A particle in a polyomino of 16 squares with two partitions

· · A B ·
C D E F G
H I J K ·
L M N · ·
· O P · ·

A to P are unit squares. Walls of zero thickness stand between A and E and between C and H. Bound the lowest eigenvalue λ of the continuum −∇² in the lettered region, with ψ = 0 on its walls. Is the five-point finite-difference eigenvalue a bound here?

Bounds are rounded outwards (lower ones down, upper ones up). Gaps and percentages come from the printed bounds.

Enlarging the region lowers λ, so the enclosing 5×5 box gives λ ≥ π²(1/25 + 1/25) ≥ 0.7895. Rounding it into a disc of the same area 16 also lowers it (Faber–Krahn), so λ ≥ 2.4048²π/16 ≥ 1.135. Along a wall-to-wall chord of length ℓ, the kinetic energy is at least π²/ℓ² per unit probability. Summed over the axis-parallel chords through a point, 1/ℓ² is 1/25 + 1/16 = 41/400 in D and E; 1/16 + 1/16 = 1/8 in I and J; 1/25 + 1/9 = 34/225 in F; 1/16 + 1/9 = 25/144 in K, M and N; 1/16 + 1/4 = 5/16 in H, O and P; 1/9 + 1/4 = 13/36 in B and L; and no less in A, C and G. So λ ≥ 41π²/400 ≥ 1.011.

The inscribed 2×4 rectangle DEIJMNOP gives λ ≤ 5π²/16 ≤ 3.085. A better trial state mixes the normalized ground states of three rectangles, each extended by zero: u₁ on DEIJMNOP (2×4, level 3.085), u₂ on DEFIJK (3×2, level 3.565) and u₃ on HIJLMN (3×2, level 3.565). Where they overlap, (∫uᵢuⱼ, ∫∇uᵢ·∇uⱼ) is (0.486, 0.834) for u₁u₂; (0.687, 1.18) for u₁u₃; (0.193, −0.458) for u₂u₃. These are rounded to the safe side, and ψ = 9u₁ + 10u₂ + 10u₃ has ∫ψ² ≥ 530.74 and ∫|∇ψ|² ≤ 1233.805, so λ ≤ 2.325.

Hersch's method gives each shared edge its own number p, and adds p∫ψ² over that edge to the energy on one side and −p∫ψ² on the other, which changes nothing in total. Each square then separates into intervals with these Robin coefficients at their ends (∞ at walls), and λ is at least the lowest square's level. The table gives each interval's two coefficients and its ground state, with rounded constants and coordinates measured within the square, and adds up the exact levels, each rounded down.

square | x ends: ground state | y ends: ground state | level ≥
A | (∞, −2.8): sinh(2.78x) | (∞, ∞): sin(πy) | −7.720 + 9.869 = 2.149
B | (2.8, ∞): sin(2.43(1−x)) | (−2.1, ∞): sinh(2.03(1−y)) | 5.892 − 4.116 = 1.776
C | (∞, −2.8): sinh(2.78x) | (∞, ∞): sin(πy) | −7.720 + 9.869 = 2.149
D | (2.8, −0.1): sin(1.10x + 0.38) | (−0.8, ∞): sin(0.759(1−y)) | 1.220 + 0.576 = 1.796
E | (0.1, 0.3): cos(0.615x − 0.16) | (−0.5, ∞): sin(1.17(1−y)) | 0.378 + 1.358 = 1.736
F | (−0.3, 2.8): sin(0.938(1−x) + 0.32) | (−0.2, 2.1): sin(0.940(1−y) + 0.42) | 0.879 + 0.884 = 1.763
G | (−2.8, ∞): sinh(2.78(1−x)) | (∞, ∞): sin(πy) | −7.720 + 9.869 = 2.149
H | (∞, −1.3): sinh(0.978x) | (0.2, ∞): sin(1.69(1−y)) | −0.956 + 2.851 = 1.895
I | (1.3, 0.1): cos(1.01x − 0.91) | (0.1, 0.8): cos(0.863y − 0.12) | 1.018 + 0.744 = 1.762
J | (−0.1, 1.3): cos(0.868x + 0.11) | (0.6, 0.5): cos(1.00y − 0.54) | 0.752 + 1.004 = 1.756
K | (−1.3, ∞): sinh(0.978(1−x)) | (∞, 0.2): sin(1.69y) | −0.956 + 2.851 = 1.895
L | (∞, −1.1): sinh(0.553x) | (∞, −0.2): sin(1.43y) | −0.307 + 2.050 = 1.743
M | (1.1, 0.2): cos(1.02x − 0.82) | (1.4, −0.1): sin(0.892y + 0.57) | 1.036 + 0.795 = 1.831
N | (−0.2, ∞): sin(1.43(1−x)) | (0.9, −0.6): sinh(0.467y + 0.58) | 2.050 − 0.219 = 1.831
O | (∞, 0.4): sin(1.79x) | (∞, −1.4): sinh(1.14y) | 3.206 − 1.301 = 1.905
P | (−0.4, ∞): sin(1.26(1−x)) | (∞, −0.9): sin(0.542y) | 1.598 + 0.294 = 1.892

Hence λ ≥ 1.736, set by E. Subdividing tightens this. Each row below uses the optimal p on its grid for the lower bound, and Rayleigh–Ritz with piecewise biquadratic functions for the upper one. Graded parts grow as 1:3:5:… from both ends.

parts per side | numbers p | functions | lower | upper | gap/upper | time
1 | 20 | 41 | 1.794 | 2.033 | 12% | 8 ms
2 equal | 104 | 209 | 1.870 | 2.003 | 6.6% | 30 ms
4 equal | 464 | 929 | 1.922 | 1.990 | 3.4% | 50 ms
8 equal | 1952 | 3905 | 1.950 | 1.984 | 1.7% | 0.2 s
8 graded | 1952 | 3905 | 1.963 | 1.980 | 0.86% | 0.2 s
16 graded | 8000 | 16001 | 1.9737 | 1.9786 | 0.25% | 1.0 s

The certificate's 1.736 closes 71% of the gap between Faber–Krahn's 1.135 and the upper bound 1.9786.

On a box, the five-point Laplacian always underestimates λ. On this region it gives, in floating point:

spacing | inner points | eigenvalue | verdict
1/2 | 41 | 2.1084 | too high
1/3 | 109 | 2.0693 | too high
1/4 | 209 | 2.0470 | too high
1/6 | 505 | 2.0236 | too high
1/8 | 929 | 2.0117 | too high
1/12 | 2161 | 1.9999 | too high
1/16 | 3905 | 1.9941 | too high
1/24 | 8929 | 1.9885 | too high

So it is not a lower bound here.